How low can the lattice energy of rigid-ion CsAgS be, over all crystal structures?

Ions are modelled as classical hard spheres with central point charges: Cs⁺ of radius 1.7 Å, Ag⁺ of radius 1.15 Å and S²⁻ of radius 1.85 Å. Two ions that don't overlap have the energy Z_i Z_j/r, with r in Å, so the unit is e²/(4πε₀ Å), about 14.4 eV. The radii only define a model, which needn't reproduce a real compound. Bound E₀, the infimum of the Ewald energy per formula unit over all periodic arrangements with the composition CsAgS, at any density and with any cell.

Bounds are rounded outwards (lower ones down, upper ones up), and the separate crystals' energies up. Gaps come from the printed bounds, as does the final percentage saved, which is rounded up.

Onsager spreads each charge over its ion's surface. By Newton's theorem no pair energy changes, and the total with the self-energies Z²/(2R) is a nonnegative field energy. So E₀ ≥ −(1/1.7 + 1/1.15 + 4/1.85)/2 ≈ −(0.5882 + 0.8696 + 2.1622)/2 ≥ −1.810. Shells of like sign may overlap, since that only lowers their repulsion. So the cations' shells can grow by δ if the anions' shrink by δ. The best δ solves 1/(1.7 + δ)² + 1/(1.15 + δ)² = 4/(1.85 − δ)², and δ = −0.02 gives E₀ ≥ −(1/1.68 + 1/1.13 + 4/1.87)/2 ≈ −(0.5952 + 0.885 + 2.139)/2 ≥ −1.810.

The contact distances are Cs–Cs 3.4, Cs–Ag 2.85, Cs–S 3.55, Ag–Ag 2.3, Ag–S 3, S–S 3.7, and the radius ratios are 0.92 and 0.62. Each structure type (or its antitype) below has its free parameters tuned within a range and is shrunk until ions touch. Only the nearest shells are listed.
type | S around Cs | S around Ag | touching, to 0.5% | volume (Å³) | E, at most
PbFCl (c/a = 1.75) | 5 at 3.55, 1 at 4.77 | 4 at 3.00, 8 at 5.63 | Cs–S, Ag–S | 94.5 | −1.5604
half-Heusler | 4 at 3.55, 12 at 6.80 | 4 at 3.55, 12 at 6.80 | Cs–S | 138 | −1.4193
The first is P4/nmm (origin choice 1) with a = 4.766 and c/a = 1.746, S at (0, 1/2, 0.219), Ag at (0, 0, 0), Cs at (0, 1/2, 0.646). Separate crystals, (1/2) Cs₂S (fluorite type, −1.4193 each) + (1/2) Ag₂S (fluorite type, −1.6795 each), give −1.5494.
The PbFCl type lies 0.2496 above the better smearing bound. No shells overlap in it, so all of that is field energy.

More generally, replace each pair energy by a smooth h_ij(r) that is no larger beyond contact. If the matrix of Fourier transforms ĥ_ij(k) is positive semidefinite, the sum of h over all pairs and self-pairs is a sum of squares over k, so E₀ ≥ −[h_CsCs(0) + h_AgAg(0) + h_SS(0)]/2. A semidefinite program takes h_ij as a Gaussian-smoothed pair energy plus a polynomial in r² times a Gaussian, and interval arithmetic verifies it. Its dual is the relaxed optimum, a set of neighbour shells (uncertified, and counted only above 0.02 neighbours) that no crystal need have. Gaps are relative to the best lattice energy found.
method | S touching Cs | S touching Ag | h_CsCs(0), h_AgAg(0), h_SS(0) | lower bound | gap | seconds (per Gaussian width)
ionic radii | – | – | 0.588, 0.870, 2.162 | −1.810 | 16% | –
shifted radii | – | – | 0.595, 0.885, 2.139 | −1.810 | 16% | –
degree 3 | 3.85 | 7.89 | 0.508, 0.776, 2.051 | −1.668 | 6.9% | 0.3
degree 7 | 4.29 | 6.73 | 0.5192, 0.7710, 1.9649 | −1.6276 | 4.3% | 0.8
degree 15 | 4.24 | 6.52 | 0.5200, 0.7728, 1.9549 | −1.6239 | 4.1% | 1.2
degree 23 | 4.24 | 6.52 | 0.5199, 0.7726, 1.9551 | −1.6238 | 4.1% | 2.3
So −1.6238 ≤ E₀ ≤ −1.5604.

nearest shells | relaxed optimum | PbFCl type
Cs around Cs | 6.02 at 6.31, 8.24 at 7.28 | 4 at 4.15, 4 at 4.77
Ag around Cs | 5.75 at 3.73, 8.71 at 5.59 | 4 at 3.79, 4 at 5.88
S around Cs | 4.24 at 3.55, 9.26 at 6.32 | 5 at 3.55, 1 at 4.77
Ag around Ag | 5.39 at 2.98, 13.1 at 4.92 | 4 at 3.37, 4 at 4.77
S around Ag | 6.52 at 3.00, 15 at 5.63 | 4 at 3.00, 8 at 5.63
S around S | 12.2 at 4.69, 7.28 at 6.85 | 4 at 4.77, 4 at 4.96
Without the hard cores between like charges, the gap grows by less than a hundredth of itself.

So forming CsAgS from the separate crystals above can save at most 4.9% of their lattice energy.